Frustrating spins 1 on a triangulated polyhedron with 9 vertices

All 9 sites have spin s = 1. H = Σ J Sᵢ·Sⱼ over 21 bonds:
J = 1 on 1–2, 1–5, 1–9, 2–4, 2–8, 3–4, 3–8, 4–5, 4–7, 5–6, 6–7, 6–9, 7–8, 8–9
J = x on 2–3, 2–5, 2–9, 3–7, 5–7, 5–9, 7–9
As x rises from 0, bound the first point x* at which the ground state's total spin changes.

Bounds are rounded outwards (lower ones down, upper ones up), and the intercepts and slopes of the states' lines are rounded up. Percentages come from the printed bounds.

Write H = A + xB. For x ≤ 0, Lieb–Mattis applies to the sublattices {1,4,6,8} and {2,3,5,7,9}, of spins 4×1 = 4 and 5×1 = 5, so S = 1. Let E be the lowest energy with S = 1, and F that of the other 9 sectors. Certified diagonalization (0.6 s) gives, at x = 0:
S | multiplets | energy ≥ | slope ⟨B⟩ ≤
0 | 232 | −15.571 | 4.467
1 | 603 | −17.519 | 6.680
2 | 750 | −16.149 | 6.666
3 | 672 | −14.061 | 6.671
4 | 468 | −11.237 | 6.699
The 5 sectors left out have energy ≥ −7.665.

Split B into solvable pieces, with S(…) summing spins:
  0.5 S(2,7)·S(3,5,9) ≥ −0.5×2×(3 + 1) = −4
  0.25 S(2,5,9)² ≥ 0; likewise S(5,7,9)²
  0.5 S₃·S(2,7) ≥ −0.5×1×(2 + 1) = −1.5
Pairs in several pieces get their full J: 2×0.5 = 1 on 2–3, 2–5, 5–9 (and pairs equivalent by symmetry). Subtract the squares' s(s+1) terms, 1.5×2 = 3. So B ≥ −4 − 1.5 − 3 = −8.5. By Weyl, F ≥ −16.149 − 8.5x while E's state at x = 0 gives E ≤ −17.518 + 6.68x, so x* ≥ 1.369/15.18 ≥ 0.0901.

E and F are concave, so they lie above their chords and below their states' lines ⟨A⟩ + x⟨B⟩. The spin holds while one of E's lines is under F's chords, and has changed once one of F's lines is under E's chords. A coarse scan first finds the spin changed at x = 1.5, so start there.
x = 1.5: E ≥ −14.834 with line −8.504 − 4.219x, and F ≥ −15.092 (S = 2) with line −7.151 − 5.293x.
  −17.518 + 6.68x minus F's chord is −1.369 at 0 and 7.594 at 1.5, so x* ≥ 1.5×1.369/8.963 ≥ 0.22.
  −7.151 − 5.293x minus E's chord is 10.368 at 0 and −0.2565 at 1.5, so x* ≤ 1.5×10.368/10.6245 ≤ 1.47.
x = 1: E ≥ −13.308 with line −10.927 − 2.379x, and F ≥ −13.034 (S = 0) with line −14.178 + 1.145x.
  −17.518 + 6.68x minus F's chord is −1.369 at 0 and 2.196 at 1, so x* ≥ 1×1.369/3.565 ≥ 0.38.
  −7.151 − 5.293x minus E's chord is 0.864 at 1 and −0.2565 at 1.5, so x* ≤ 1 + 0.5×0.864/1.1205 ≤ 1.39.
x = 0.7: E ≥ −12.997 with line −16.66 + 5.235x, and F ≥ −13.468 (S = 0) with line −14.629 + 1.659x.
  −17.518 + 6.68x minus F's chord is −1.369 at 0 and 0.626 at 0.7, so x* ≥ 0.7×1.369/1.995 ≥ 0.48.
  −14.629 + 1.659x minus E's chord is 2.89 at 0 and −0.4707 at 0.7, so x* ≤ 0.7×2.89/3.3607 ≤ 0.61.
x = 0.55: E ≥ −13.915 with line −17.408 + 6.353x, and F ≥ −13.733 (S = 0) with line −14.776 + 1.898x.
  [0, 0.55] is safe: at worst, at 0.55, −13.913 < −13.733.
  −17.408 + 6.353x minus F's chord is −0.18085 at 0.55 and 0.5071 at 0.7, so x* ≥ 0.55 + 0.15×0.18085/0.68795 ≥ 0.5894.
  −14.776 + 1.898x minus E's chord is 0.1829 at 0.55 and −0.4504 at 0.7, so x* ≤ 0.55 + 0.15×0.1829/0.6333 ≤ 0.5934.
x = 0.595: E ≥ −13.6304 with line −17.3678 + 6.2815x, and F ≥ −13.6496 (S = 0) with line −14.726 + 1.8093x.
  −17.3678 + 6.2815x minus F's chord is −0.179975 at 0.55 and 0.0192925 at 0.595, so x* ≥ 0.55 + 0.045×0.179975/0.1992675 ≥ 0.5906.
  −14.726 + 1.8093x minus E's chord is 0.184115 at 0.55 and −0.0190665 at 0.595, so x* ≤ 0.55 + 0.045×0.184115/0.2031815 ≤ 0.5908.

So 0.5906 ≤ x* ≤ 0.5908. The width is 0.034% of the lower end, and Weyl's bound reached 15% of that end. To first order in x, S = 0 would cross at (−15.571 + 17.519)/(6.68 − 4.467) ≈ 0.880. Classical spins start to cant near 0.551. Further diagonalization finds a ground state with S = 0 at x = 0.592; S = 1 at x = 1; S = 2 at x = 1.5 and 2; S = 3 at x = 3, 5 and 10.